⁹Li in the p3/2–p1/2 shell model with a contact force, spin 1/2

⁹Li is modelled as one proton and four neutrons outside an inert ⁴He core, in the finite basis of the orbits 0p3/2 and 0p1/2 at ε = 0 and 3 MeV. They interact only through the contact force −C b³ δ(r₁ − r₂), for oscillator orbitals of length b, with C = 80 MeV. Bound E, the lowest of the 6 levels with spin I = 1/2.

Bounds are rounded outwards (lower ones down, upper ones up). Gaps come from the printed numbers, and each set of other percentages is rounded to sum to 100%, counting any unlisted rest.

Diagonal elements of the interaction V, in MeV:
p3/2–p3/2, J = 0…3: −4.23, −2.54, −0.85, −2.54
p3/2–p1/2, J = 1, 2: −4.23, −2.54 (T = 0) and 0, −1.69 (T = 1)
p1/2–p1/2, J = 0, 1: −2.12, −2.12
Between J = 0 pairs in p3/2, p1/2, V ≈ [−4.23, −2.99; −2.99, −2.12].

Average over all determinants of protons (p3/2)¹, neutrons (p3/2)⁴. Pair counts times means of the unrounded V, isospin 0 then 1, are 2.5·(−2.540) + 7.5·(−1.411) for p3/2–p3/2. With Σε = 0, this centroid, taken without regard to spin, is −16.93.

H is the sum over 10 pairs of V + (ε₁ + ε₂)/4, whose lowest eigenvalues, with their (J, T), are at least −5.922 (0, 1), −5.876 (1, 0), −2.540 (3, 0) and −2.094 (2, 1). So E ≥ 10·(−5.922) ≥ −59.22. By Sasaki's bound one pair state holds at most (5 − 1)/2 = 2 pairs, so filling the multiplets gives E ≥ 6·(−5.922) + 4·(−5.876) ≥ −59.04.

Minimizing ⟨H⟩ over two-body density matrices that obey necessary conditions gives a lower bound. Coupled to good angular momentum, the matrix has 15 entries, with ⟨I²⟩ = 3/4 and ⟨T²⟩ ≥ 15/4. D, Q and G require ⟨O†O⟩ ≥ 0 for O = aa, a†a† and a†a, and T1 and T2 require ⟨O†O + OO†⟩ ≥ 0 for a†a†a† and a†a†a, in blocks labelled by the rank and isospin of O. Where a row's optimum clearly violates a block not yet imposed, one is named. The last row gives up isospin averaging, to fix exactly Z = 1 valence proton.
conditions | blocks, largest size | E ≥ | gap | violated eigenvalue | time
D | 6, 3 | −40.67 | 363% | G(1, 0): −0.83 | 10 ms
DQ | 12, 3 | −40.67 | 363% | G(1, 0): −0.83 | 20 ms
DG | 14, 4 | −25.11 | 118% | Q(1, 0): −0.034 | 30 ms
DQG | 20, 4 | −25.06 | 117% | T1(1/2, 1/2): −0.14 | 20 ms
+T1 | 27, 5 | −23.40 | 91% | T2(1/2, 1/2): −0.040 | 30 ms
+T2 | 36, 17 | −23.25 | 89% | – | 70 ms
+sharp Z | 40, 33 | −19.91 | 36% | – | 0.2 s
From above, diagonalization (21 states, 20 ms) gives −17.61. So −19.91 ≤ E ≤ −17.61 MeV, with the lower bound from the +sharp Z row, whose own certificate isn't printed. Gaps to that upper bound are shares of 6.35 MeV, the depth of V's lowest eigenvalue.

In the trial state, the DQG certificate's squares make up its gap of 7.45 MeV (G 50%, D 44%, Q 6%). Of its 8 G blocks, these matter most. Listed, from unrounded values, are the lowest eigenvalue at the DQ optimum, the MeV lost if the block is dropped, its squares' value in the trial state, and the main transitions in its leading square.
block | eigenvalue | loss | value | transitions
(1, 0) | −0.83 | 7.8 | 3.63 | 62% p1/2→p3/2, 15% p3/2→p1/2, 15% p1/2→p1/2
(3, 0) | −0.34 | 0.060 | 0.07 | 100% p3/2→p3/2

The orbits' occupations (uncertified), and the number of pairs in the fullest J = 0 isotriplet:
optimum | p3/2 | p1/2 | pairs
DQ | 3.41 | 1.59 | 5.38
DQG | 4.30 | 0.70 | 1.79
+T1 | 4.19 | 0.81 | 1.77
+T2 | 4.20 | 0.80 | 1.68
diagonalization | 3.60 | 1.40 | 1.12

The lowest level of each of these spins, with the same H, has these two lower bounds and upper bound:
I | DQG | +T2, proton number fixed exactly | E ≤
1/2 | −25.06 | −19.91 | −17.61
3/2 | −23.51 | −19.95 | −19.86
5/2 | −20.81 | −17.22 | −16.18
7/2 | −16.96 | −13.19 | −13.18
These figures can't order I = 1/2 against I = 3/2. Above the I = 3/2 level, I = 5/2 lies at 2.64 to 3.77 and I = 7/2 lies at 6.67 to 6.77 MeV.